Choosing N-representability conditions beyond P, Q and G: 7 electrons in 6 orbitals of the aminoxyl radical with its N–H4 bond stretched to 1.15 Å

The aminoxyl radical (H₂NO, SMILES N[O]), with its N–H4 bond stretched from 1.02 to 1.15 Å. Bond lengths in Å: N–O 1.28; N–H3 1.02. We keep 7 electrons in 6 localized ROHF/cc-pVDZ orbitals of the doublet, and freeze the other 10. Filled in the mean field: 1 = σ(N–H4), 2 = σ(N–H3), 3 = π(N–O). Half filled: 4 = π*(N–O). Empty: 5 = σ*(N–H3), 6 = σ*(N–H4).

H = Σ h_pq E_pq + ½ Σ (pq|rs)(E_pq E_rs − δ_qr E_ps), where E_pq = a_p†a_q + b_p†b_q, and a and b annihilate up and down electrons. Our bounds are for this finite model, defined by these rounded integrals, with h_pq = h_qp, (pq|rs) = (qp|rs) = (rs|pq) and all others zero. Repulsion integrals under 15 were replaced by their mean field. All energies are in millihartree.
h11 = −3707, h22 = −3904, h33 = −3446, h44 = −2749, h55 = −2722, h66 = −2761, h12 = −175, h13 = −63, h14 = 53, h15 = −27, h16 = −599, h23 = −63, h24 = 28, h25 = −570, h26 = −30, h34 = −345, h45 = −6, h46 = −7, h56 = −2
(11|11) = 726, (11|22) = 462, (11|33) = 484, (11|44) = 368, (11|55) = 431, (11|66) = 644, (22|22) = 786, (22|33) = 502, (22|44) = 378, (22|55) = 679, (22|66) = 435, (33|33) = 572, (33|44) = 496, (33|55) = 458, (33|66) = 446, (44|44) = 637, (44|55) = 353, (44|66) = 348, (55|55) = 656, (55|66) = 405, (66|66) = 635
(12|12) = 20, (13|13) = 36, (14|14) = 17, (15|15) = 22, (16|16) = 167, (23|23) = 41, (24|24) = 19, (25|25) = 163, (26|26) = 22, (34|34) = 142, (35|35) = 19, (36|36) = 18, (56|56) = 19
(11|12) = 30, (11|13) = 22, (11|14) = −23, (11|15) = −19, (11|16) = 65, (11|25) = 111, (11|26) = 34, (11|34) = 104, (22|14) = −15, (22|15) = 33, (22|16) = 126, (22|23) = 18, (22|24) = −25, (22|25) = 69, (22|26) = −20, (22|34) = 114, (33|16) = 122, (33|25) = 115, (33|34) = 59, (33|56) = −29, (44|14) = 20, (44|16) = 75, (44|24) = 17, (44|25) = 70, (44|34) = −108, (44|56) = −24, (55|15) = 26, (55|16) = 116, (55|23) = 16, (55|24) = −20, (55|25) = 18, (55|26) = −19, (55|34) = 95, (66|12) = 17, (66|13) = 19, (66|14) = −19, (66|15) = −19, (66|16) = 16, (66|25) = 106, (66|26) = 26, (66|34) = 89
(12|16) = 17, (12|25) = 20, (12|26) = 17, (13|14) = 19, (13|23) = 18, (13|34) = 20, (13|36) = 20, (15|56) = 16, (16|25) = 54, (16|34) = 41, (16|56) = −16, (23|24) = 23, (23|34) = 20, (23|35) = 21, (23|45) = 15, (25|34) = 40, (25|56) = −17, (26|56) = 15

How cheaply can we bound the energy E of the lowest doublet to within 0.7? The variational 2-RDM (two-electron reduced density matrix) lower bound, or bootstrap, is a semidefinite program. Its unknowns are the one- and two-body moments (expectation values), and it minimizes ⟨H⟩ under conditions that the true state meets. The moments that it finds, the minimizer, need not be those of any state. They can be taken real, and averaged over spin rotations. For an open shell, averaging over rotations makes the program smaller but the bound weaker. We start with the sum rules ⟨N⟩ = 7, ⟨E_pq N⟩ = 7⟨E_pq⟩ and ⟨S²⟩ = ¾, and with ⟨O†O⟩ ≥ 0 for every O that removes two electrons (the P condition), adds two (Q) or moves one (G). At each step we try further conditions, going on to larger ones, up to a limit, if none gains much. We shortlist them by their results, and from that list keep the cheapest that meets the target, or else the cheapest that gains at least half as much as the best.

For orbital 1, say, α1 = a1†a1, β1 = b1†b1, α1′ = 1 − α1, n1 = E11, m1 = 2 − n1, q1 = n1 − 1, S1 is its spin, and z1, s1 and d1 project on zero, single and double occupation. A configuration lists the number of electrons in each orbital. The upper bound comes from a truncated configuration-interaction (CI) trial state, here CISD (up to two electrons moved from 222100), at −14914.68. Its main configurations, with their weights rounded down, are 222100 97.7%, 022102 1.0%, 202120 0.63%, 112111 0.16%, 121201 0.13%, 211210 0.10%. We build several such states with the help of full CI, which is affordable here, and pick one with a small error. Full CI also guides the search, by showing how much is left to gain. Numbers are computed in floating point unless they are called proved. Proved bounds are rounded outwards. Unproved energies and gains can be off by 1 in their last digit, as we round them so that they add up. Working uses the printed numbers, an expectation value given without working uses the unrounded moments, and a 0 may be a small number rounded.

Step 1. P, Q and G give −14917.46, which leaves a gap of 2.78. We show a few of the moments, rounded, in units of 10⁻⁴. We mostly pick ones that differ a lot from the trial state's, or that a test below depends on.
moment | meaning | trial state | minimizer
z1 | σ(N–H4) empty | 105 | 118
m1n5 | holes in σ(N–H4) times electrons in σ*(N–H3) | 21 | 86
m2n5 | holes in σ(N–H3) times electrons in σ*(N–H3) | 283 | 330
S1·S4 | spin correlation of σ(N–H4) and π*(N–O) | 0 | 36
S4·S6 | spin correlation of π*(N–O) and σ*(N–H4) | 0 | −34
E52² | a pair from σ(N–H3) to σ*(N–H3) | −1576 | −1662
E61² | a pair from σ(N–H4) to σ*(N–H4) | −2021 | −2106
Against the trial state, the minimizer changes the terms of H that move no electrons by +5.11. Among the others, it saves most on moving a pair from σ(N–H4) to σ*(N–H4) (−1.41), then a pair from σ(N–H3) to σ*(N–H3) (−1.40), then two electrons from σ(N–H4) and π(N–O) to π*(N–O) and σ*(N–H4) (−0.81).

To find the numbered tests, we scan thousands of simple inequalities at the minimizer, and pick a few that it breaks, favouring short ones with a large estimated gain.

(1) An odd number of electrons in σ(N–H4), σ(N–H3) and σ*(N–H3) leaves a net spin. With Y = m1 + m2 − n5 − 1 and T = S1 + S2 + S5, Y + 2Tz is odd, so its square is at least 1, and averaging over rotations gives 3Y² + 4T² ≥ 3.
⟨Y²⟩ = ⟨1 − m1 − m2 + 3 n5 + 2 z1 + 2 z2 + 2 d5 + 2 m1m2 − 2 m1n5 − 2 m2n5⟩ = 10000 − 271 − 181 + 3(189) + 2(118) + 2(75) + 2(79) + 2(39) − 2(86) − 2(330) = 9905
⟨T²⟩ = ⟨¾ s1 + ¾ s2 + ¾ s5 + 2 S1·S2 + 2 S1·S5 + 2 S2·S5⟩ = ¾(34) + ¾(30) + ¾(30) + 2(−3) + 2(2) + 2(−19) = 30.5
⟨3Y² + 4T² − 3⟩ = 3(9905) + 4(30.5) − 30000 = −163, which is impossible. The trial state gives 48. Mixing in 163/211 ≈ 77% of the trial state would repair it, so alone it can close at most that much of the gap.

(2) W = S1·S6 − S1·S4 vanishes unless σ(N–H4) has an unpaired electron. If only orbital 6 has one too, W ≥ −¾, and if only 4 has, W ≥ −¼. If both have, W is 0 in the quartet and ±½√3 in the doublets. So, rounding down, W ≥ −⅞ s1.
⟨⅞ s1 + S1·S6 − S1·S4⟩ = ⅞(34) + (−23) − 36 = −29.25, which is impossible. The trial state gives 6.6.

Erdahl's T1 condition is ⟨O†O + OO†⟩ ≥ 0 for any sum O of products of three annihilators. The three-body terms cancel. T2 is like T1, but for products of a creator followed by two annihilators. T2′ extends T2 by letting each of its two squares add its own single annihilators, on any of the same orbitals, to O. Braces limit O to some orbitals. Three sets in braces give the orbitals for each of O's three factors. Doublet or quartet limits O to that spin. We can ask that a few orbitals have a positive reduced density matrix, with only the electron numbers and spins that the other orbitals can complete. Its higher moments are new unknowns, shared with any other condition on those orbitals.
A condition's cost is its number of Lagrange multipliers: one for an equation or inequality, and r(r + 1)/2 for each spin block with r rows, which makes 2034 for P, Q and G. Its least eigenvalue is that of its matrix at the current minimizer, in the moments' units, with a row for each distinct product of operators. Its gain is the rise in the bound when we add it and solve again. A density matrix has a row for each allowed state. Higher moments are chosen to make the least eigenvalue as large as possible, even where kept conditions share them.
To search for good orbitals for a type of condition, we estimate the gains of many choices, solve with up to three of the most promising, and list the best. Other candidates may just take the orbitals of a numbered test. In all we solve with 13 conditions, and list 7.
condition | cost | least eigenvalue | gain
(1) alone | 1 | – | 0.03
T1 on {2,5,6} | 37 | −8.0 | 0.16
quartet T2 on {5,6}†{1,5,6}{2,5,6} | 78 | −18 | 0.30
T2′ on {1,4} | 81 | −34 | 0.05
T2 on {2,5,6}†{2}{5,6} | 99 | −18 | 0.25
density matrix of {1,4,6} | 104 | −4.3 | 0.11
density matrix of {1,2,5} | 104 | −0.80 | 0.33
We keep quartet T2 on {5,6}†{1,5,6}{2,5,6}, and the gap falls to 2.48.

Step 2.
moment | meaning | trial state | minimizer
m2n5 | holes in σ(N–H3) times electrons in σ*(N–H3) | 283 | 323
S1·S4 | spin correlation of σ(N–H4) and π*(N–O) | 0 | 34
S2·S4 | spin correlation of σ(N–H3) and π*(N–O) | 0 | 24
S4·S6 | spin correlation of π*(N–O) and σ*(N–H4) | 0 | −38
E61² | a pair from σ(N–H4) to σ*(N–H4) | −2021 | −2104

(3) An odd number of electrons in π*(N–O) leaves a net spin. With Y = q4 and T = 2 S1 + 2 S2 − S4, Y + 2Tz is odd, so 3Y² + 4T² ≥ 3.
⟨Y²⟩ = ⟨1 − s4⟩ = 10000 − 9963 = 37
⟨T²⟩ = ⟨3 s1 + 3 s2 + ¾ s4 + 8 S1·S2 − 4 S1·S4 − 4 S2·S4⟩ = 3(36) + 3(29) + ¾(9963) + 8(−9) − 4(34) − 4(24) ≈ 7363
⟨3Y² + 4T² − 3⟩ = 3(37) + 4(7363) − 30000 = −437, which is impossible. The trial state gives 710.

(4) The spin of π*(N–O) can couple to σ(N–H3) only while that holds one electron, and S2·S4 is −¾ in a singlet and ¼ in a triplet. So S2·S4 ≤ ¼ s2.
⟨¼ s2 − S2·S4⟩ = ¼(29) − 24 = −16.75, which is impossible. The trial state gives 7.1.

(5) This tests the amplitude for moving a pair from σ*(N–H3) to σ*(N–H4) with the T1 operators u = a2a5b5 and v = a2a6b6, writing (u,v) for ⟨u†v + vu†⟩.
(u,u) = ⟨α2α5β5 + α2′α5′β5′⟩ = ⟨½ m2 + d5 − ½ m2n5⟩ = ½(177) + 77 − ½(323) = 4
(v,v) = ⟨α2α6β6 + α2′α6′β6′⟩ = ⟨½ m2 + d6 − ½ m2n6⟩ = ½(177) + 122 − ½(90) = 165.5
(u,v) = ⟨a6†b6†b5a5⟩ = ⟨½ E65²⟩ = ½(78) = 39
For O = 5u − v, (O,O) = 25(4) + 165.5 − 10(39) = −124.5, which is impossible. The trial state gives 94. So alone it can close at most 124.5/218.5 ≈ 57% of the gap.

We solve with 20 conditions, and list 12.
condition | cost | least eigenvalue | gain
(5) alone | 1 | – | 0.07
(4) for every choice of orbitals | 30 | – | 0.06
(3) for every choice of orbitals | 60 | – | 0.02
T2′ on {1,4} | 81 | −29 | 0.03
density matrix of {1,2,5} | 104 | −0.88 | 0.26
density matrix of {1,2,4} | 104 | −4.6 | 0.11
T1 on {1,2,5,6} | 220 | −11 | 0.30
quartet T2 on {1,2,5,6} | 300 | −12 | 0.27
T2 on {1,2}†{1,2}{3,4,5} | 378 | −44 | 0.23
density matrix of {1,2,5,6} | 846 | −0.52 | 0.85
T1 on {1,2,4,5,6} | 875 | −37 | 0.58
quartet T2 on {1,2,5,6}†{1,2,5}{2,3,4,5,6} | 1176 | −13 | 0.41
We keep the density matrix of {1,2,5,6}, and the gap falls to 1.63.

Step 3.
moment | meaning | trial state | minimizer
S1·S4 | spin correlation of σ(N–H4) and π*(N–O) | 0 | 27
S2·S4 | spin correlation of σ(N–H3) and π*(N–O) | 0 | 22
S4·S6 | spin correlation of π*(N–O) and σ*(N–H4) | 0 | −22
E52² | a pair from σ(N–H3) to σ*(N–H3) | −1576 | −1646
E61² | a pair from σ(N–H4) to σ*(N–H4) | −2021 | −2097

(6) While π*(N–O) holds one electron, the other orbitals have spin 0 or 1, to make ½ in all. Then S4·S = ½(S² + S4² − (S − S4)²) is ¾ or −¼. So S4·S ≤ ¾ s4.
⟨S4·S⟩ = ⟨¾ s4 + S1·S4 + S2·S4 + S3·S4 + S4·S5 + S4·S6⟩ = ¾(9959) + 27 + 22 + (−3) + (−20) + (−22) ≈ 7473
⟨¾ s4 − S4·S⟩ = ¾(9959) − 7473 = −3.75, which is impossible. The trial state gives 0.6.

Three-positivity is ⟨O†O⟩ ≥ 0 for every O with terms of degree one and three, with the three-body moments as new unknowns.
We solve with 21 conditions, and list 10.
condition | cost | least eigenvalue | gain
(6) alone | 1 | – | 0.01
(6) for every choice of orbitals | 6 | – | 0.01
quartet T2 on {1,3,4,6} | 300 | −11 | 0.10
T2′ on {1,4,6} | 606 | −26 | 0.06
T2 on {3,4,6}†{1,2}{4,5,6} | 837 | −25 | 0.17
T1 on {1,2,4,5,6} | 875 | −26 | 0.17
three-positivity on {1,4,6} | 1094 | −14 | 0.07
all of T1 | 2695 | −29 | 0.43
T2′ on {3,4}†{1,4,5,6}{2,3,5,6} | 2697 | −25 | 0.21
T2′ on {1,3,4,6} | 2928 | −32 | 0.20
We keep all of T1, and the gap falls to 1.20.

Step 4. The unit is now 10⁻⁵.
moment | meaning | trial state | minimizer
n6 | electrons in σ*(N–H4) | 2514 | 2702
S1·S4 | spin correlation of σ(N–H4) and π*(N–O) | −1 | 25
S2·S4 | spin correlation of σ(N–H3) and π*(N–O) | 2 | 37
E52² | a pair from σ(N–H3) to σ*(N–H3) | −15764 | −16331
E61² | a pair from σ(N–H4) to σ*(N–H4) | −20212 | −20762
Against the trial state, the minimizer changes the terms of H that move no electrons by +2.88. Among the others, it saves most on moving a pair from σ(N–H3) to σ*(N–H3) (−0.92), then a pair from σ(N–H4) to σ*(N–H4) (−0.92), then two electrons from σ(N–H4) and σ(N–H3) to σ*(N–H3) and σ*(N–H4) (−0.61).

(7) Let T = S3 + S4, the spin of π(N–O) and π*(N–O), and R = S − T. They must couple to spin ½, so T·S = ½(S² + T² − R²) is 0 if T² = 0, and otherwise has these ranges: T² = ¾, −¼ to ¾; T² = 2, −½ to 1. So T² − T·S ≥ 0.
⟨T·R⟩ = ⟨S1·S3 + S2·S3 + S3·S5 + S3·S6 + S1·S4 + S2·S4 + S4·S5 + S4·S6⟩ = 4 + (−1) + 4 + (−2) + 25 + 37 + (−22) + (−10) = 35
With T·S = T² + T·R, ⟨T² − T·S⟩ = ⟨−T·R⟩ = −35, which is impossible. The trial state gives 1.9.

We solve with 18 conditions, and list 11.
condition | cost | least eigenvalue | gain
(7) alone | 1 | – | 0.05
(7) for every choice of orbitals | 15 | – | 0.05
T2′ on {2,4,5} | 606 | −6.4 | 0.00
density matrix of {1,3,4,6} | 846 | −0.93 | 0.15
T1 on {1,2,3,4,5} | 875 | 2.2 | 0.00
T2′ on {3,4}†{1,4,5,6}{2,3,5,6} | 2697 | −3.8 | 0.00
T2′ on {1,3,4,6} | 2928 | −19 | 0.04
T2 on {1,2,3,4,6}†{1,3,4}{1,4,6} | 2950 | −16 | 0.03
quartet T2 | 4095 | −12 | 0.05
T2 on {1,2,3,4,5,6}†{4,5,6}{1,2,3,4} | 11802 | −29 | 0.16
all of T2 | 27531 | −43 | 0.39
The last addition has cut the gain of T2′ on {3,4}†{1,4,5,6}{2,3,5,6} from 0.21 to 0.00. We keep all of T2, and the gap falls to 0.81.

We stop here, as the bound is within 0.3 of the exact energy.

These four additions cost 31150, and fall short of the target. Leaving out each addition in turn would lose 0.00, 0.01, 0.00 and 0.39. For comparison, P, Q and G would leave 1.45 with all of T1 at a cost of 2695, or 0.67 with all of T2′ at a cost of 30201.

For the member of the multiplet with Sz = S, which S₊ annihilates, instead of the average over rotations, P, Q and G alone would cost 5772 and leave an energy gap of 1.76.

For the conditions that we kept, the Lagrange multipliers write H as a constant plus terms with nonnegative expectation values (a sum-of-squares certificate, too long to print). Rounding them and the trial state, checking in exact arithmetic and rounding the result outwards proves −14915.49 ≤ E ≤ −14914.67.
Evaluating the certificate in the trial state shows where the remaining gap is, rounded so as to add up: 0.05 in P, 0.04 in Q, 0.25 in G, 0.02 in the density matrix of {1,2,5,6} and 0.45 in all of T2. The other conditions have under 0.01 each. Full CI gives −14915.27, so 0.59 of the gap is the trial state's own error.